A sum of squares for the Majorana–Hubbard model on the complete bipartite graph of 2 + 4 sites

The γᵢ are Hermitian, with γᵢγⱼ + γⱼγᵢ = 2δᵢⱼ, and act on 8 states, of both fermion parities. A string is a Hermitian product such as iγ₁γ₂, and squares to 1. Enclose the lowest eigenvalue E₀ of
  H = −2iγ₁γ₃ − 2iγ₁γ₄ − 2iγ₁γ₅ − 2iγ₁γ₆ − 2iγ₂γ₃ − 2iγ₂γ₄ − 2iγ₂γ₅ − 2iγ₂γ₆ − γ₁γ₂γ₃γ₄ − γ₁γ₂γ₃γ₅ − γ₁γ₂γ₃γ₆ − γ₁γ₂γ₄γ₅ − γ₁γ₂γ₄γ₆ − γ₁γ₂γ₅γ₆

Bounds are rounded outwards (lower ones down, upper ones up). Percentages come from the rounded numbers as printed.

Giving each term its own lowest eigenvalue, E₀ ≥ −22. The aim is to write the energy as a constant plus squares A†A, whose means cannot be negative. H is unchanged by the site permutation (1 2)(3 6)(4 5). Average the ground state over the group that this generates, and write ≃ between operators that then have equal means. Then H ≃ −4iγ₁γ₃ − 4iγ₁γ₄ − 4iγ₁γ₅ − 4iγ₁γ₆ − 2γ₁γ₂γ₃γ₄ − 2γ₁γ₂γ₃γ₅ − γ₁γ₂γ₃γ₆ − γ₁γ₂γ₄γ₅. Take
  A₁ = iγ₁γ₃ − 3iγ₂γ₃ − 5γ₁γ₂γ₃γ₄ + 3γ₁γ₂ + 10γ₃γ₄ + 3γ₄γ₅ + 3γ₄γ₆ − 5iγ₂γ₃γ₄γ₅ − 6iγ₂γ₃γ₄γ₆
    A₁†A₁ = 223 − 70iγ₂γ₄ − 60iγ₂γ₃ − 10iγ₁γ₄ − 28γ₁γ₂γ₄γ₅ − 30γ₁γ₂γ₄γ₆ + 18iγ₁γ₃ − 30γ₁γ₂γ₃γ₅ − 30γ₁γ₂γ₃γ₆ − 50iγ₁γ₅ − 60iγ₁γ₆ − 60γ₁γ₂γ₃γ₄ − 100iγ₂γ₅ − 120iγ₂γ₆ ≃ 223 − 120iγ₁γ₅ − 120iγ₁γ₆ − 110iγ₁γ₄ − 28γ₁γ₂γ₄γ₅ − 60γ₁γ₂γ₃γ₅ − 102iγ₁γ₃ − 30γ₁γ₂γ₃γ₆ − 60γ₁γ₂γ₃γ₄
Let W = A₁†A₁, and compare it with the energy term by term:
operator | coefficient in W | in 30H
iγ₁γ₃ | −102 | −120
iγ₁γ₄ | −110 | −120
iγ₁γ₅ | −120 | −120
iγ₁γ₆ | −120 | −120
γ₁γ₂γ₃γ₄ | −60 | −60
γ₁γ₂γ₃γ₅ | −60 | −60
γ₁γ₂γ₃γ₆ | −30 | −30
γ₁γ₂γ₄γ₅ | −28 | −30
1 | 223 | 0
So 30H ≃ W − 223 − 18iγ₁γ₃ − 10iγ₁γ₄ − 2γ₁γ₂γ₄γ₅. As ⟨W⟩ ≥ 0 and no string's mean exceeds 1 in size, E₀ ≥ (−223 − 18 − 10 − 2)/30 = −253/30 ≥ −8.4334.

For an upper bound, start from the uniform mixture with iγ₁γ₃ = iγ₂γ₄ = 1. With c = cos θ and s = sin θ, U = exp(iθG/2) has U†PU = cP + i·sPG if P anticommutes with G. Apply U in turn for
  G = iγ₄γ₆, c₁ = 21/29, s₁ = 20/29
  G = iγ₄γ₅, c₂ = 21/29, s₂ = 20/29
  G = iγ₃γ₄, c₃ = 15/17, s₃ = 8/17
  G = γ₂γ₃γ₅γ₆, c₄ = 24/25, s₄ = −7/25
Only products of the fixed strings have nonzero means in the starting state, so ⟨iγ₁γ₃⟩ = c₃c₄ = 72/85, ⟨iγ₁γ₄⟩ = s₃ = 8/17, ⟨iγ₁γ₅⟩ = −s₁c₃s₄ = 84/493, ⟨iγ₁γ₆⟩ = c₁s₂c₃s₄ = −1764/14297, ⟨iγ₂γ₃⟩ = −c₁c₂s₃ = −3528/14297, ⟨iγ₂γ₄⟩ = c₁c₂c₃c₄ = 31752/71485, ⟨iγ₂γ₅⟩ = c₁s₂ = 420/841, ⟨iγ₂γ₆⟩ = s₁ = 20/29, ⟨γ₁γ₂γ₃γ₄⟩ = c₁c₂ = 441/841, ⟨γ₁γ₂γ₃γ₅⟩ = c₁s₂c₃c₄ = 6048/14297, ⟨γ₁γ₂γ₃γ₆⟩ = s₁c₃c₄ = 288/493, ⟨γ₁γ₂γ₄γ₅⟩ = c₁s₂s₃ = 3360/14297, ⟨γ₁γ₂γ₄γ₆⟩ = s₁s₃ = 160/493, ⟨γ₁γ₂γ₅γ₆⟩ = −c₃s₄ = 21/85. This gives ⟨H⟩ = −2·(72/85) − 2·(8/17) − 2·(84/493) − 2·(−1764/14297) − 2·(−3528/14297) − 2·(31752/71485) − 2·(420/841) − 2·(20/29) − 441/841 − 6048/14297 − 288/493 − 3360/14297 − 160/493 − 21/85 ≤ −7.8404.

Hence −8.4334 ≤ E₀ ≤ −7.8404, a gap of 7.6% of the trial energy's depth below the spectrum's mean (at 0). Numerically (uncertified) E₀ ≈ −7.9610, so the lower bound has 80% of the slack.